Weighted Anderson clusters for the spin-(1, 2) Heisenberg comb

Each cell n ∈ ℤ has spins aₙ and bₙ of lengths 1 and 2 (ħ = 1), and

H = Σₙ [aₙ·aₙ₊₁ + aₙ·bₙ].

Bound the ground-state energy per cell, e, by sharing each coupling among its copies in a finite cluster, equally and then optimally.

Gaps and percentage ranges come from the printed, rounded bounds, and the ranges are rounded outwards (lower ends down, upper ends up).

If the translates of K add up to H, then e is at least K's lowest level. All bounds are verified and rounded outwards. On the consecutive sites a₁, b₁, a₂, equal shares give

K = a₁·a₂ + a₁·b₁.

For total spin 2, with a₁ + b₁ of length 1, 2 or 3, the matrix is [[−7/2, −3√15/10, 0], [−3√15/10, −7/6, −2√35/15], [0, −2√35/15, 2/3]]. The sectors of K begin at −2 for total spin 0 (1 multiplet), −3 for 1 (2), −4 for 2 (3), −1 for 3 (2) and 3 for 4 (1). So e ≥ −4.

On the consecutive sites a₁, b₁, a₂, b₂, a₃ (written a₁…a₃), equal shares give

K = (1/2) (a₁·a₂ + a₂·a₃ + a₁·b₁ + a₂·b₂).

The lowest sectors of K begin at −3.398 for total spin 0 (7 multiplets), −3.887 for 1 (19), −3.776 for 2 (24) and −3.575 for 3 (23). So e ≥ −3.887.

The lowest multiplet has ⟨a₁·a₂⟩ = −1.00 and ⟨a₂·a₃⟩ = −1.30; ⟨a₁·b₁⟩ = −2.89 and ⟨a₂·b₂⟩ = −2.59. To first order, moving part of a positive coupling to a copy with a higher mean raises the level. Optimizing and rounding gives

K = 0.5 a₁·a₂ + 0.5 a₂·a₃ + 0.1 a₁·b₁ + 0.9 a₂·b₂.

The lowest sectors of K begin at −3.8234 for total spin 1, −3.775 for 2, −3.694 for 3 and −3.564 for 4. So e ≥ −3.824. This cluster's −3.823 in the table below uses the shares before rounding.

Matrix-product states of bond dimension χ give e ≤ −3.585 (χ = 2), −3.693 (χ = 4), −3.707 (χ = 8), −3.712 (χ = 16), −3.713 (χ = 32) and −3.714 (χ = 48). For 6 of the 9 clusters tried, picked by their results, the table has the lower bound with equal shares, that level's total spin, and the bound with optimized shares. A gap is the distance to −3.714 as a fraction of |e| ≈ 3.714.

cluster | spins | states | equal shares | total spin | gap | optimized | gap | time
a₁b₁a₂ | 3 | 45 | −4 | 2 | 7.7% | −4 | 7.7% | 0.01 s
a₁…b₂ | 4 | 225 | −4 | 0 | 7.7% | −4 | 7.7% | 0.02 s
a₁…a₃ | 5 | 675 | −3.887 | 1 | 4.7% | −3.823 | 2.9% | 0.09 s
a₁…b₃ | 6 | 3375 | −3.839 | 1 | 3.4% | −3.798 | 2.3% | 0.04 s
a₁…a₄ | 7 | 10125 | −3.820 | 2 | 2.9% | −3.775 | 1.6% | 0.2 s
b₁…b₄ | 7 | 16875 | −3.839 | degenerate | 3.4% | −3.798 | 2.3% | 0.4 s

So −3.775 ≤ e ≤ −3.714. The lower bound comes from the row a₁…a₄, whose shares are listed below. The cluster b₁…b₄, which cuts a₁·a₂, a₁·b₁ on the left and a₄·a₅ on the right, leaves an optimized gap of 0.084, which is 1.4 times the 0.061 of a₁…a₄, which cuts a₀·a₁ on the left and a₄·a₅, a₄·b₄ on the right. On a₁…b₃ optimizing gains 0.041. With the rest kept equal, reweighting aₙ·aₙ₊₁ alone recovers under 0.1% of the unrounded gain; aₙ·bₙ alone, over 99.9%.

On a₁…a₄, the rounded shares below, listed from left to right, prove e ≥ −3.775. At the optimum, some state of the lowest level gives all copies of a term one mean. The means are uncertified.

term | copies' means at equal shares | new shares | common mean at the optimum | trial state
aₙ·aₙ₊₁ | −0.99, −0.97, −1.30 | 0.37, 0.48, 0.15 | −1.049 | −0.977
aₙ·bₙ | −2.86, −2.75, −2.59 | 0.14, 0.54, 0.32 | −2.726 | −2.737

The classical energy is −3, so fluctuations deepen it by 23.8 to 25.9%. Linear spin-wave theory gives −3.6688, above [−3.775, −3.714].

With coupling J on aₙ·bₙ, the cluster a₁…a₃ has these rounded best shares. The upper bounds use χ ≤ 16.

J | equal-share bound | shares of aₙ·aₙ₊₁ | aₙ·bₙ | e ≥ | e ≤
0.25 | −1.980 | 0.5, 0.5 | 0, 0.25 | −1.916 | −1.823
0.5 | −2.570 | 0.5, 0.5 | 0, 0.5 | −2.5 | −2.402
1.5 | −5.285 | 0.5, 0.5 | 0.25, 1.25 | −5.229 | −5.113
2 | −6.720 | 0.5, 0.5 | 0.25, 1.75 | −6.670 | −6.555